Density-matrix conditions for a C₈H₈ non-Kekulé diradical with one triangle in the Pariser–Parr–Pople model

The molecule is C₈H₈, with the SMILES [CH2]C=CC([CH2])=C1C=C1. Its eight carbons, numbered in that order, have one π orbital each, and the eight bonds are 1–2–3–4–5, 6–7–8, 4–6 and 6–8. The Hamiltonian is H = −t Σ hᵢⱼ + U Σ nᵢ↑nᵢ↓ + Σ Vᵢⱼ(nᵢ − 1)(nⱼ − 1), where hᵢⱼ = Σσ (c†ᵢσ cⱼσ + h.c.) hops along a bond. Here t = 2.4 eV and U = 11.13 eV. The geometry is idealized as flat, with bonds of 1.4 Å, regular rings, radial bonds from the rings and 120° angles in the chains; 1–2–3–4, 2–3–4–6 and 3–4–6–7 are trans. The last sum has each pair of atoms once. At r Å apart, Vᵢⱼ is the Mataga–Nishimoto form U/(1 + Ur/14.4) rounded to 0.01 eV, which at the shortest distances gives 5.35 eV at 1.40 Å, 3.87 eV at 2.425 Å and 3.60 eV at 2.705 Å.

We bound E₀, the lowest energy of this finite lattice model with eight π electrons and any spin, by minimizing ⟨H⟩ under conditions that every two-electron density matrix obeys. The dual solutions are verified in interval arithmetic.

Bounds are rounded outwards (lower ones down, upper ones up). Gaps, gains and their percentages come from the printed numbers.

The Hückel levels are −5.527, −3.883, −2.400, 0, 1.483, 2.400, 3.127 and 4.800 eV, so eight free electrons close a shell below a gap of 1.483 eV. The best determinant found, with Sᶻ = 1, gives E₀ ≤ −11.794 eV and a Lanczos vector of spin 1 over 4900 determinants gives E₀ ≤ −13.125 eV, a correlation energy of 1.331 eV.

Averaged over spin rotations, the one- and two-electron density matrices have 1108 distinct entries, which fix ⟨H⟩ and are tied by ⟨Σnᵢ⟩ = 8 and ⟨c†c(Σnᵢ − 8)⟩ = 0. Condition D asks for ⟨A†A⟩ ≥ 0 for every combination A of products cc, which gives blocks of 36 singlet and 28 triplet pairs. Alone, it lets all 28 electron pairs take the ground state of two electrons with the one-body terms divided by 7, after the products of charges are expanded. That energy is at least −5.9648 eV for a singlet and −5.9644 eV for a triplet, so E₀ ≥ 104.03 + 28×(−5.9648) = −62.9844 eV. This puts 4.25 electrons in one orbital.

Q does the same for c†c†, and G for c†c less a constant, with 64 charge and 64 spin operators. T1 and T2 ask for ⟨A†A + AA†⟩ ≥ 0 with A made of ccc or of c†cc, in which three-electron terms cancel. Here their terms lie on at most two atoms or on one of the 8 connected triples.

conditions | largest block | seconds | E₀ ≥ | gap/correlation energy
DQ | 36 | 1 | −24.371 | 845%
DG | 64 | 3.0 | −13.888 | 57%
DQG | 64 | 3.3 | −13.713 | 44%
DQG + T1 | 72 | 4.5 | −13.430 | 23%
DQG + T2 terms within a bond | 64 | 3.9 | −13.713 | 44%
DQG + T2 terms on any two atoms | 176 | 5.9 | −13.573 | 34%
DQG + T1 + T2 | 224 | 10 | −13.311 | 14%

The optima found violate the missing conditions by these lowest eigenvalues, for A with a unit vector of coefficients over distinct products of spin orbitals.

optimum | Q (singlet, triplet) | G (charge, spin) | T1 (spin ½, 3/2) | T2 (spin ½, 3/2)
D | −3.0, −3.0 | −12, −13 | −3.0, −1.0 | −8.7, −8.7
DQ | imposed | −3.0, −2.2 | −0.50, −0.50 | −3.0, −1.4
DG | −0.062, −0.0099 | imposed | −0.042, −0.025 | −0.052, −0.029
DQG | imposed | imposed | −0.015, −0.032 | −0.021, −0.030
DQG + T1 | imposed | imposed | imposed | −0.011, −0.012

A most violated T2 operator at the DQG optimum has 0%, 97% and 3% of its weight on one, two and three atoms. Of the 0.402 eV that T1 and T2 gain together, T1 alone brings 70% and T2 within bonds 0%. Taking one block out of DQG lowers its unrounded bound (in eV) by 7.756 for G's charge block, 0.476 for G's spin block, 0.243 for D's singlets, 0.163 for Q's singlets, 0.003 for D's triplets and 0.003 for Q's triplets. Some of the uncertified optimal moments compare with the trial state's as follows.

moment | DQ | DQG | all five | trial state
⟨n₁⟩ | 1.000 | 1.022 | 1.012 | 1.010
⟨n₂⟩ | 1.000 | 1.012 | 1.005 | 1.005
⟨n₃⟩ | 1.000 | 1.027 | 1.016 | 1.012
⟨n₄⟩ | 1.000 | 1.050 | 1.043 | 1.046
⟨n₅⟩ | 1.000 | 1.035 | 1.027 | 1.030
⟨n₁↑n₁↓⟩ | 0.000 | 0.106 | 0.106 | 0.107
⟨n₂↑n₂↓⟩ | 0.000 | 0.153 | 0.154 | 0.155
⟨n₃↑n₃↓⟩ | 0.000 | 0.127 | 0.133 | 0.132
⟨n₄↑n₄↓⟩ | 0.000 | 0.187 | 0.196 | 0.201
⟨n₅↑n₅↓⟩ | 0.000 | 0.098 | 0.096 | 0.099
⟨h₁₂⟩ | 0.000 | 1.339 | 1.332 | 1.362
⟨h₂₃⟩ | 0.000 | 1.073 | 1.081 | 1.054
⟨h₃₄⟩ | 0.000 | 0.916 | 0.914 | 0.878
⟨h₄₅⟩ | 0.000 | 1.130 | 1.094 | 1.095
⟨h₄₆⟩ | 0.000 | 0.948 | 1.034 | 1.048
⟨S₁·S₂⟩ | 0.000 | −0.407 | −0.378 | −0.387
⟨S₂·S₃⟩ | 0.000 | −0.269 | −0.260 | −0.241
⟨S₃·S₄⟩ | 0.000 | −0.204 | −0.183 | −0.165
⟨S₄·S₅⟩ | 0.000 | −0.312 | −0.269 | −0.260
natural occupation 3 | 1.000 | 1.844 | 1.841 | 1.846
natural occupation 4 | 1.000 | 1.083 | 1.029 | 1.001
natural occupation 5 | 1.000 | 0.740 | 0.866 | 0.982
natural occupation 6 | 1.000 | 0.299 | 0.216 | 0.146

As the electron number N varies, the first three rungs give these lower bounds.

N | best determinant | trial spin | E₀ ≤ | DQ | DG | DQG | last gap/correlation energy
6 | −14.376 | 0 | −15.834 | −17.798 | −16.104 | −16.029 | 13%
7 | −15.564 | 1/2 | −16.915 | −22.804 | −17.514 | −17.395 | 36%
8 | −11.794 | 1 | −13.125 | −24.371 | −13.888 | −13.713 | 44%
9 | −2.650 | 1/2 | −3.914 | −11.699 | −5.438 | −4.686 | 61%
10 | 10.242 | 1 | 9.300 | 4.582 | 7.765 | 8.932 | 39%